Testing seven moments of four fermion modes

The c are fermion operators, and n = c†c. Does any state have these means?
  (a) ⟨n₁⟩ = 0.5, ⟨n₂⟩ = 0.9, ⟨n₄⟩ = 0.1, ⟨n₁n₂⟩ = 0.4, ⟨n₂n₃⟩ = 0.4, ⟨n₂n₄⟩ = 0.1, ⟨n₃n₄⟩ = 0
  (b) ⟨n₁⟩ = 0.8, ⟨n₂⟩ = 0.1, ⟨n₄⟩ = 0.5, ⟨n₁n₂⟩ = 0, ⟨n₂n₃⟩ = 0.1, ⟨n₂n₄⟩ = 0, ⟨n₃n₄⟩ = 0.1
  (c) ⟨n₁⟩ = 0.5, ⟨n₂⟩ = 0.5, ⟨n₄⟩ = 0.5, ⟨n₁n₂⟩ = 0, ⟨n₂n₃⟩ = 0.1, ⟨n₂n₄⟩ = 0.4, ⟨n₃n₄⟩ = 0
  (d) ⟨n₁⟩ = 0.1, ⟨n₂⟩ = 0.5, ⟨n₄⟩ = 0.8, ⟨n₁n₂⟩ = 0, ⟨n₂n₃⟩ = 0.1, ⟨n₂n₄⟩ = 0.4, ⟨n₃n₄⟩ = 0.4

(a) For A = x₁·n₁c₄ + x₂·n₂c₄ + x₃·c†₄c₃c₂ with real x, every state has ⟨A†A + AA†⟩ = xᵀMx ≥ 0 (the T2 condition). Here Mᵢⱼ is the real part of ⟨Oᵢ†Oⱼ + OⱼOᵢ†⟩, for the operators O in A. The given means are real, so the adjoint of each operator has the same mean:
  M₁₁ = ⟨n₁⟩; M₁₂ = ⟨n₁n₂⟩; M₁₃ = 0
  M₂₂ = ⟨n₂⟩; M₂₃ = 0
  M₃₃ = ⟨n₄⟩ + ⟨n₂n₃⟩ − ⟨n₂n₄⟩ − ⟨n₃n₄⟩
With the given numbers, M = [[0.5, 0.4, 0], [0.4, 0.9, 0], [0, 0, 0.4]]. No principal 2 × 2 minor is negative. Completing squares,
  10xᵀMx = 4x₃² + (1/5)(5x₁ + 4x₂)² + (29/5)x₂².

No square has a negative coefficient, which proves nothing by itself. But the means are those of −2|1100⟩ + |1010⟩ + 2|0110⟩ − |0101⟩ (created in the order of the modes), of squared norm 10.

(b) With the given numbers, M = [[0.8, 0, 0], [0, 0.1, 0], [0, 0, 0.5]]. Completing squares,
  10xᵀMx = 8x₁² + x₂² + 5x₃².

The means pass, and are those of 2|1010⟩ + 2|1001⟩ + |0110⟩ + |0011⟩, of squared norm 10.

(c) With the given numbers, M = [[0.5, 0, 0], [0, 0.5, 0], [0, 0, 0.2]]. Completing squares,
  10xᵀMx = 5x₁² + 5x₂² + 2x₃².

The means pass, and are those of 2|1010⟩ + |1001⟩ + |0110⟩ − 2|0101⟩, of squared norm 10.

(d) With the given numbers, M = [[0.1, 0, 0], [0, 0.5, 0], [0, 0, 0.1]]. Completing squares,
  10xᵀMx = x₁² + 5x₂² + x₃².

The means pass, and are those of −|1010⟩ + |0110⟩ + 2|0101⟩ − 2|0011⟩, of squared norm 10.